Order of two Bloch levels at Γ in an orthorhombic lattice with space group Pca2₁

A particle in the infinite continuum has H = −∇² + V, with

V = −1.5 C₁ + 1.5 C₂ + C₃ − 0.8 C₄
C₁ = cos y
C₂ = sin x sin y
C₃ = cos x sin y sin z
C₄ = sin 2x cos z

The coordinates are the phases bᵢ·r of the cell's reciprocal basis, so ∇² = ∂x² + 1.5∂y² + 2∂z², with energies in units of ħ²b₁²/2m. Reciprocal vectors G = (h, j, l) have integer entries, and |G|² = h² + 1.5j² + 2l².

At Bloch vector k = (0, 0, 0), sector A is even under (x, y, z) → (−x, −y, z + π), and odd under (x + π, −y, z). Sector B is even under (−x + π, y, z + π), and odd under (−x, −y, z + π). Bound their lowest levels, E_A and E_B, and Δ = E_B − E_A.

Bounds are rounded outwards (lower ones down, upper ones up). Percentages and bounds on Δ come from the printed numbers.

Term by term V ≥ −(1.5×1 + 1.5×1 + 1×1 + 0.8×1) = −4.8, and subdividing the cell proves V ≥ v = −2.79.

Sector A has symmetrized waves of kinetic energy 1, 2.5, 3, …, of which 13 are needed.

function | kinetic energy t | mean square
f₁ = cos x | 1 | 1/2
f₂ = cos x cos y | 2.5 | 1/4
f₃ = sin x cos z | 3 | 1/4
f₄ = sin y sin z | 3.5 | 1/4
f₅ = sin x cos y cos z | 4.5 | 1/8
f₆ = sin 2x sin y | 5.5 | 1/4
f₇ = cos x cos 2y | 7 | 1/4
f₈ = cos 2x sin y sin z | 7.5 | 1/8
f₉ = sin 2y sin z | 8 | 1/4
f₁₀ = sin 2x sin 2y | 10 | 1/4
f₁₁ = sin 3x cos z | 11 | 1/4
f₁₂ = cos 2x sin 2y sin z | 12 | 1/8
f₁₃ = sin 3x cos y cos z | 12.5 | 1/8

C₁f₁ = f₂
C₂f₁ = (1/2) f₆
C₃f₁ = (1/2) f₄ + (1/2) f₈
C₄f₁ = (1/2) f₃ + (1/2) f₁₁
Vf₁ = −1.5 f₂ − 0.4 f₃ + 0.5 f₄ + 0.75 f₆ + 0.5 f₈ − 0.4 f₁₁
C₁f₂ = (1/2) f₁ + (1/2) f₇
C₂f₂ = (1/4) f₁₀
C₃f₂ = (1/4) f₉ + (1/4) f₁₂
C₄f₂ = (1/2) f₅ + (1/2) f₁₃
Vf₂ = −0.75 f₁ − 0.4 f₅ − 0.75 f₇ + 0.25 f₉ + 0.375 f₁₀ + 0.25 f₁₂ − 0.4 f₁₃

So f₁ has energy θ = 1, and squared couplings (after normalization) w₂ = 1.5²/2 = 1.125, w₃ = 0.4²/2 = 0.08, w₄ = 0.5²/2 = 0.125, w₆ = 0.75²/2 = 0.28125, w₈ = 0.5²/4 = 0.0625 and w₁₁ = 0.4²/2 = 0.08. Orthogonal to f₁ and f₂, H ≥ t + v ≥ 3 − 2.79 = 0.21. So E = −0.07 is a lower bound if the Schur complement of H − E on f₁ and f₂ is nonnegative. Each other function lowers that by at most the product of its couplings over t + v − E, which leaves 1/2 × [[a, b], [b, c]], with
a = 1.07 − 0.08/0.28 − 0.125/0.78 − 0.28125/2.78 − 0.0625/4.78 − 0.08/8.28 ≥ 0.5
c = 1.285 − 0.04/1.78 − 0.28125/4.28 − 0.03125/5.28 − 0.0703125/7.28 − 0.015625/9.28 − 0.04/9.78 ≥ 1.175
b = −0.75
As a > 0 and ac ≥ b², E_A ≥ −0.07. From above, f₁ + u f₂ has energy (1 − 1.5 u + 1.25 u²)/(1 + 0.5 u²), and u = 0.73 gives E_A ≤ 0.46.

Sector B starts at t = 1, 1.5, 2.5, …, of which twelve are needed.

function | t | mean square
g₁ = sin x | 1 | 1/2
g₂ = sin y | 1.5 | 1/2
g₃ = sin x cos y | 2.5 | 1/4
g₄ = cos x cos z | 3 | 1/4
g₅ = cos x sin z | 3 | 1/4
g₆ = cos 2x sin y | 5.5 | 1/4
g₇ = sin 2y | 6 | 1/2
g₈ = sin x cos 2y | 7 | 1/4
g₉ = sin 2x sin y cos z | 7.5 | 1/8
g₁₀ = sin 2x sin y sin z | 7.5 | 1/8
g₁₁ = cos x cos 2y sin z | 9 | 1/8
g₁₂ = cos 3x cos z | 11 | 1/4

C₁g₁ = g₃
C₂g₁ = (1/2) g₂ − (1/2) g₆
C₃g₁ = (1/2) g₁₀
C₄g₁ = (1/2) g₄ − (1/2) g₁₂
Vg₁ = 0.75 g₂ − 1.5 g₃ − 0.4 g₄ − 0.75 g₆ + 0.5 g₁₀ + 0.4 g₁₂
C₁g₂ = (1/2) g₇
C₂g₂ = (1/2) g₁ − (1/2) g₈
C₃g₂ = (1/2) g₅ − (1/2) g₁₁
C₄g₂ = g₉
Vg₂ = 0.75 g₁ + 0.5 g₅ − 0.75 g₇ − 0.75 g₈ − 0.8 g₉ − 0.5 g₁₁

Here θ = 1, and w₂ = 0.75² = 0.5625, w₃ = 1.5²/2 = 1.125, w₄ = 0.4²/2 = 0.08, w₆ = 0.75²/2 = 0.28125, w₁₀ = 0.5²/4 = 0.0625 and w₁₂ = 0.4²/2 = 0.08. Keeping g₁ and g₂, with E = −1.01 below 2.5 − 2.79:
a = 2.01 − 1.125/0.72 − 0.08/1.22 − 0.28125/3.72 − 0.0625/5.72 − 0.08/9.22 ≥ 0.286
c = 2.51 − 0.125/1.22 − 0.5625/4.22 − 0.28125/5.22 − 0.16/5.72 − 0.0625/7.22 ≥ 2.183
b = 0.75
As a > 0 and ac ≥ b², E_B ≥ −1.01. From above, g₁ + u g₂ has energy (1 + 1.5 u + 1.5 u²)/(1 + u²), and u = −0.72 gives E_B ≤ 0.46.

So far −1.47 ≤ Δ ≤ 0.53, which leaves the order open. Now let P project on a sector's n functions of least kinetic energy, listed above or not. Ritz's upper bound ignores the rest. Schur's lower bound keeps the couplings to them, but lowers V to −2.79 among them. Aronszajn's lowers W = V + 2.79 ≥ 0 to WP(PWP)⁻¹PW, and also bounds the second level, which Temple's inequality needs.

sector | n | Ritz (upper) | Schur | Aronszajn | Temple | (upper − best lower)/splitting | time
A | 1 | 1.00 | −0.95 | −0.62 | no bound | 516% | 3 ms
A | 4 | 0.43 | 0.00 | 0.13 | −2.38 | 96% | 3 ms
A | 9 | 0.329 | 0.270 | 0.274 | 0.135 | 18% | 3 ms
A | 20 | 0.300 | 0.288 | 0.288 | 0.242 | 3.8% | 4 ms
A | 45 | 0.29049 | 0.29029 | 0.29030 | 0.28865 | 0.061% | 7 ms
A | 102 | 0.2903236 | 0.2903221 | 0.2903221 | 0.2902977 | 0.00048% | 21 ms
B | 1 | 1.00 | −1.63 | −1.34 | no bound | 746% | 4 ms
B | 3 | 0.12 | −0.24 | −0.19 | −12.60 | 99% | 4 ms
B | 7 | 0.09 | −0.11 | −0.08 | −0.45 | 54% | 4 ms
B | 17 | −0.010 | −0.027 | −0.026 | −0.100 | 5.1% | 5 ms
B | 38 | −0.02317 | −0.02345 | −0.02345 | −0.02607 | 0.089% | 7 ms
B | 88 | −0.0234096 | −0.0234115 | −0.0234115 | −0.0234460 | 0.00061% | 18 ms

Hence −0.3137351 ≤ Δ ≤ −0.3137317, and B is lower. Among all the levels at this k (uncertified), E_A is band 3 and E_B is band 2.

First-order perturbation theory gives Δ = 0, missing the splitting. Second order gives 1 − 1.125/1.5 − 0.08/2 − 0.125/2.5 − 0.28125/4.5 − 0.0625/6.5 − 0.08/10 ≈ 0.080 for A, which is provably too low, by about 67% of |Δ|. For B it gives 1 − 0.5625/0.5 − 1.125/1.5 − 0.08/2 − 0.28125/4.5 − 0.0625/6.5 − 0.08/10 ≈ −0.995, which is provably too low, by about 310% of |Δ|.

Against E_A ≈ 0.2903, at n = 9 the Ritz value, 0.3289, is 0.0386 too high and the Schur bound, 0.2702, is 0.0201 too low. The omitted part of the state has mean kinetic energy 8.5 and mean potential −0.3 (uncertified), where the bound assumes −2.79. Giving every omitted function the least of their kinetic energies, 7, makes the Schur bound 0.2469, which multiplies its error by 2.2. Using the floor −4.8 instead makes the Schur bound 0.2273, which multiplies its error by 3.1.